Spectral gap of a quantum graph with ten vertices and 18 wires

The wires are BD, CE, EF, EH, FG, FH, HJ of length 1; AC, DJ, HI of length 2; AB, AJ, BG, CG, DG, DI, EI, GJ of length 3. The Hamiltonian is −d²/dx², with ψ continuous and outgoing slopes that add up to zero at each vertex, so λ₁ = 0. Bound the gap λ₂. Which wire's length matters most?

Bounds are rounded outwards (lower ones down, upper ones up). Percentages and ratios come from the printed bounds.

No single cut disconnects the graph, so rearrangement compares it with a ring of the same length 37: λ₂ ≥ 4π²/1369 ≥ 0.0288.

From above, take ψ linear on each wire, with A = −10, B = −7, C = −1, D = −2, E = 5, F = 4, G = −1, H = 5, I = 12, J = −1.

wire | ℓ | ∫ψ′² | ∫ψ | ∫ψ²
AB | 3 | 3 | −51/2 | 219
AC | 2 | 81/2 | −11 | 74
AJ | 3 | 27 | −33/2 | 111
BD | 1 | 25 | −9/2 | 67/3
BG | 3 | 12 | −12 | 57
CE | 1 | 36 | 2 | 7
CG | 3 | 0 | −3 | 3
DG | 3 | 1/3 | −9/2 | 7
DI | 3 | 196/3 | 15 | 124
DJ | 2 | 1/2 | −3 | 14/3
EF | 1 | 1 | 9/2 | 61/3
EH | 1 | 0 | 5 | 25
EI | 3 | 49/3 | 51/2 | 229
FG | 1 | 25 | 3/2 | 13/3
FH | 1 | 1 | 9/2 | 61/3
GJ | 3 | 0 | −3 | 3
HI | 2 | 49/2 | 17 | 458/3
HJ | 1 | 36 | 2 | 7
all | 37 | 627/2 | −6 | 3272/3

With its mean removed, λ₂ ≤ (627/2)/(3272/3 − (−6)²/37) = 6327/21992 ≤ 0.2877.

On all such functions, ∫ψ′² − 0.27∫ψ² has the diagonal (0.4467, 1.037, 1.293, 1.357, 2.793, 2.73, 1.163, 3.05, 0.4467, 1.357) and the off-diagonals −1.045 for ℓ = 1, −0.59 for ℓ = 2 and −0.4683 for ℓ = 3. Of its pivots 0.447, 0.546, −0.187, 6.85, 2.24, 2.24, 2.02, 1.51, 0.129, 1.69, one is negative, so these functions' gap exceeds 0.27. The rest of a general ψ vanishes at the vertices, adds its energy without a cross term, and costs at least π²/9. By Cauchy–Schwarz, 1/λ₂ ≤ 1/0.27 + 9/π², so λ₂ ≥ 0.2166. Dividing the wires into equal elements, the same two arguments give:

length | nodes | lower | upper | width/upper | time
1 | 29 | 0.2448 | 0.2511 | 2.5% | 3 ms
1/2 | 66 | 0.2456 | 0.2473 | 0.69% | 5 ms
1/4 | 140 | 0.24589 | 0.24628 | 0.16% | 20 ms
1/8 | 288 | 0.245947 | 0.246044 | 0.039% | 70 ms

On a wire of length ℓ, a solution of energy k² is fixed by its end values, which allows an exact count. The number of levels below k² is Σ⌊kℓ/π⌋ plus the number of negative Gaussian pivots of the vertex matrix with diagonal Σ cot kℓ and off-diagonals −1/sin kℓ.

Here every kℓ is below π, so only the pivots count.

k | pivots, A to J | count
0.49594 | 0.820, 0.787, −1.87, 5.20, 4.29, 4.52, 3.41, 2.95, 0.0084, 0.065 | 1
0.49595 | 0.820, 0.786, −1.87, 5.20, 4.29, 4.52, 3.41, 2.95, 0.0081, −0.018 | 2

The count alone gives 0.2459564 ≤ λ₂ ≤ 0.2459665, and its lower bound is 8.5 times the first one.

Shortening a wire cannot lower λ₂. Here each in turn loses a length of 1/2.

wire | trial ψ at its vertices | new λ₂ ≥ | new λ₂ ≤ | change of midpoint
DI | −2, 12 | 0.25871 | 0.25872 | +5.2%
AC | −10, −1 | 0.25624 | 0.25625 | +4.2%
AJ | −10, −1 | 0.25315 | 0.25316 | +2.9%
EI | 5, 12 | 0.25908 | 0.25909 | +5.3%
HI | 5, 12 | 0.25820 | 0.25821 | +5.0%
BG | −7, −1 | 0.24918 | 0.24919 | +1.3%
CE | −1, 5 | 0.25932 | 0.25933 | +5.4%
HJ | 5, −1 | 0.25838 | 0.25839 | +5.1%
BD | −7, −2 | 0.25772 | 0.25773 | +4.8%
FG | 4, −1 | 0.25254 | 0.25255 | +2.7%
AB | −10, −7 | 0.25590 | 0.25591 | +4.0%
DG | −2, −1 | 0.24610 | 0.24611 | +0.06%
DJ | −2, −1 | 0.24607 | 0.24608 | +0.05%
EF | 5, 4 | 0.24843 | 0.24844 | +1.0%
FH | 4, 5 | 0.24853 | 0.24854 | +1.0%
CG | −1, −1 | 0.24604 | 0.24605 | +0.03%
EH | 5, 5 | 0.24813 | 0.24814 | +0.88%
GJ | −1, −1 | 0.24603 | 0.24604 | +0.03%

Among these, the largest rise is 5.4%, for CE.